Consistent marginals for a spin-½ chain with XIZ, ZIX, XZ and ZX terms

Each site n ∈ ℤ has a spin ½, with Pauli matrices Xₙ, Yₙ, Zₙ, and

H = Σₙ [XₙZₙ₊₂ + ZₙXₙ₊₂ + 1.5 (XₙZₙ₊₁ + ZₙXₙ₊₁)].

Bound the ground-state energy per site, e, by requiring a cluster's density matrix to look translation invariant.

Gaps and percentages come from the printed, rounded numbers, unless stated otherwise.

On sites 1…5, sharing each term equally among its copies gives

K = (1/3) (X₁Z₃ + X₂Z₄ + X₃Z₅ + Z₁X₃ + Z₂X₄ + Z₃X₅) + (3/8) (X₁Z₂ + X₂Z₃ + X₃Z₄ + X₄Z₅ + Z₁X₂ + Z₂X₃ + Z₃X₄ + Z₄X₅),

whose translates add up to H. The lowest of the 32 levels of K is −2.76704. So e ≥ −2.7671 (bounds are verified and rounded outwards). Averaged over translations, the true state has the same reduced density matrix (marginal) on sites 1…4 and on 2…5, and minimizing ⟨K⟩ under that condition raises the bound to −2.7098. To see what matters, each row below requires one more operator to have the same mean on all its copies in the cluster. Each was picked for its gain and simplicity, from up to 13 tried at that step.

operator | copies' means in the previous optimal density matrix | e ≥ | part of the full gain so far | lost if only this row is dropped (from unrounded values)
YₙYₙ₊₁ | 0.31, 0.18, 0.18, 0.31 | −2.7528 | 25% | 26%
YₙYₙ₊₂ | 0.201, 0.238, 0.201 | −2.7518 | 27% | 2%
XₙZₙ₊₁ | −0.566, −0.534, −0.534, −0.566 | −2.7513 | 28% | 45%
ZₙXₙ₊₁ | −0.586, −0.524, −0.524, −0.586 | −2.7275 | 69% | 45%
ZₙZₙ₊₂ | 0.357, 0.380, 0.357 | −2.7245 | 74% | 5%

The multipliers of these conditions add terms that cancel between translates. Rounded, they give the certificate

K′ = 0.35 X₁Z₃ + 0.3 X₂Z₄ + 0.35 X₃Z₅ + 0.35 Z₁X₃ + 0.3 Z₂X₄ + 0.35 Z₃X₅ + 0.1 X₁Z₂ + 0.65 X₂Z₃ + 0.85 X₃Z₄ − 0.1 X₄Z₅ − 0.1 Z₁X₂ + 0.85 Z₂X₃ + 0.65 Z₃X₄ + 0.1 Z₄X₅ − 0.3 Y₁Y₂ + 0.3 Y₂Y₃ + 0.3 Y₃Y₄ − 0.3 Y₄Y₅ − 0.05 Y₁Y₃ + 0.1 Y₂Y₄ − 0.05 Y₃Y₅ − 0.15 Z₁Z₃ + 0.3 Z₂Z₄ − 0.15 Z₃Z₅.

The lowest of the 32 levels of K′ is −2.7245. So e ≥ −2.7245. The full −2.7098 uses all the conditions, in a separate certificate.

Matrix-product states of bond dimension χ give e ≤ −2.660 (χ = 2), −2.6784 (χ = 4) and −2.67849 (χ = 8 to 32). The best product state found has −2.50000, so the correlation energy is about 0.17849. The table's three lower bounds impose no condition, equal means for the terms of H, and equal marginals. The gap from the third to −2.67849 is given relative to the correlation energy.

cluster | states | no condition | terms of H | marginals | gap | time
1, 2, 3 | 8 | −2.916 | −2.916 | −2.916 | 133% | 0.3 s
1…4 | 16 | −3 | −2.916 | −2.916 | 133% | 0.02 s
1…5 | 32 | −2.7671 | −2.740 | −2.7098 | 18% | 0.04 s
1…6 | 64 | −2.788 | −2.727 | −2.7098 | 18% | 0.1 s
1…7 | 128 | −2.734 | −2.703 | −2.6865 | 4.5% | 2 s

Hence −2.6865 ≤ e ≤ −2.67849. The lower bound comes from the marginals on sites 1…7, by a separate certificate that is not printed. On sites 1…7, operators outside H close 67% of the gap left at −2.703.

uncertified mean | optimum on 5 spins | on 7 | trial state
XₙZₙ₊₂ | −0.509 | −0.511 | −0.510
ZₙXₙ₊₂ | −0.509 | −0.511 | −0.510
XₙZₙ₊₁ | −0.564 | −0.555 | −0.553
ZₙXₙ₊₁ | −0.564 | −0.555 | −0.553
YₙYₙ₊₁ | 0.228 | 0.199 | 0.184
YₙYₙ₊₂ | 0.146 | 0.124 | 0.110
ZₙZₙ₊₂ | 0.402 | 0.411 | 0.419

The optimum has entropy 1.01 bits on sites 1…5 but 1.16 on 1…4, a drop that no translation-invariant state can have. On 1…7 the drop is 0.15 bits.

With coefficient g on O = ZₙXₙ₊₁, equal marginals within sites 1…6 and freshly optimized trial states with χ ≤ 16 give:

g | e ≥ | e ≤ | product state | gap | ⟨O⟩ at the optimum | in the trial state
0.375 | −2.092 | −2.075 | −1.938 | 12% | −0.507 | −0.513
0.75 | −2.294 | −2.271 | −2.125 | 16% | −0.546 | −0.530
1.5 | −2.7098 | −2.67849 | −2.50000 | 18% | −0.564 | −0.553
2.25 | −3.139 | −3.098 | −2.875 | 18% | −0.579 | −0.567
3 | −3.579 | −3.528 | −3.250 | 18% | −0.592 | −0.578